Two spin-½ fermions in a row of four wells, in one dimension

Two spin-½ fermions (ħ = m = 1) move in the continuum on the whole line, in the potential v(x) = −2 exp(−(x + 3)²/0.5625) − 2 exp(−(x + 1)²/0.5625) − 2.5 exp(−(x − 1)²/0.5625) − 2 exp(−(x − 3)²/0.5625). They have the Rydberg-dressed repulsion w(r) = 2/[1 + (r/2)⁶]. E is the lowest singlet, and E′ the lowest triplet.

Bounds, including those on v and orbital energies, are rounded outwards (lower ones down, upper ones up). Gaps come from the printed numbers.

Cutting the line at ±8 with Neumann conditions can only lower E, and v ≥ −0.001 outside. With one or two particles out there, their repulsion dropped and the rest bounded as below, the energy is at least −1.524 − 0.001 = −1.525 or −2 × 0.001 = −0.002. So a lower bound for |x| < 8 holds on the whole line, up to −1.525.

Inside the cuts, orbitals 1 to 4 have energies of at least −1.524, −1.200, −0.962, −0.709. Dropping w gives E ≥ −2 × 1.524 = −3.048.

A preliminary trial state gives E ≤ −2.52. Bazley's inequality w ≥ P[P(w + c)⁻¹P]⁻¹P − c holds for any projection P and shift c > 0. If P keeps the orbital products with energy under the cutoff −2.52 + c, all others stay at or above −2.52, and a finite matrix gives the bound. For the orbitals (1,1) alone, ⟨w⟩ ≈ 1.604 would become 1/1.647 − 0.02 ≈ 0.587 at c = 0.02. The cutoff −2.5 keeps (1,1) and (1,2), where 1/(w + 0.02) ≈ [[1.647, −1.921], [−1.921, 8.105]]. From unrounded entries and orbital energies, H becomes [[−2.227, 0.199], [0.199, −2.573]], which gives −2.664. The best trial state's main configurations in the first eight orbitals have these uncertified weights.
orbitals | energy | in that matrix's lowest state | in the best trial state
(1,2) | −1.524 − 1.200 = −2.724 | 0.8279 | 0.4613
(1,3) | −1.524 − 0.962 = −2.486 | left out | 0.2278
(2,2) | −2 × 1.200 = −2.400 | left out | 0.1358
(1,1) | −2 × 1.524 = −3.048 | 0.1721 | 0.1117
(1,4) | −1.524 − 0.709 = −2.233 | left out | 0.0524
(2,3) | −1.200 − 0.962 = −2.162 | left out | 0.0066
(4,4) | −2 × 0.709 = −1.418 | left out | 0.0023
all others | – | under 0.0005 | 0.0021

Rayleigh–Ritz with walls at ±8 gives upper bounds, and gaps are relative to w's effect, 0.520.
c | cutoff | Neumann states | lower | upper | gap | time
0.02 | −2.5 | 2 | −2.67 | −1.94 | 140% | 20 ms
0.5 | −2.02 | 6 | −2.536 | −2.516 | 3.8% | 20 ms
1.5 | −1.02 | 16 | −2.5295 | −2.5239 | 1.1% | 20 ms
3 | 0.48 | 46 | −2.5279 | −2.5262 | 0.33% | 20 ms
10 | 7.48 | 200 | −2.527562 | −2.527534 | 0.0054% | 50 ms
30 | 27.48 | 623 | −2.5275579 | −2.5275528 | 0.00098% | 0.34 s
So −2.5275579 ≤ E ≤ −2.5275528. The trial state has ⟨w⟩ ≈ 0.0972 and largest natural occupations 1.135, 0.827, 0.032, 0.006, with 0.801, 0.223, 0.673 and 0.303 particles nearest to x = −3, −1, 1 and 3.

The same method encloses the other state.
state | bound without w (inside the cuts) | main orbitals and weight | lower | upper | minus E
lowest triplet | −2.724 | (1,2), 77% | −2.526136 | −2.526120 | [0.0014168, 0.0014379]

Other repulsions give:
w | E | E′ − E
0.2/[1 + (r/2)⁶] | [−2.89369, −2.89368] | [0.21125, 0.21127]
0.5/[1 + (r/2)⁶] | [−2.71685, −2.71684] | [0.07985, 0.07987]
1/[1 + (r/2)⁶] | [−2.60027, −2.60026] | [0.01399, 0.01402]
3/[1 + (r/2)⁶] | [−2.48779, −2.48778] | [0.00026, 0.00028]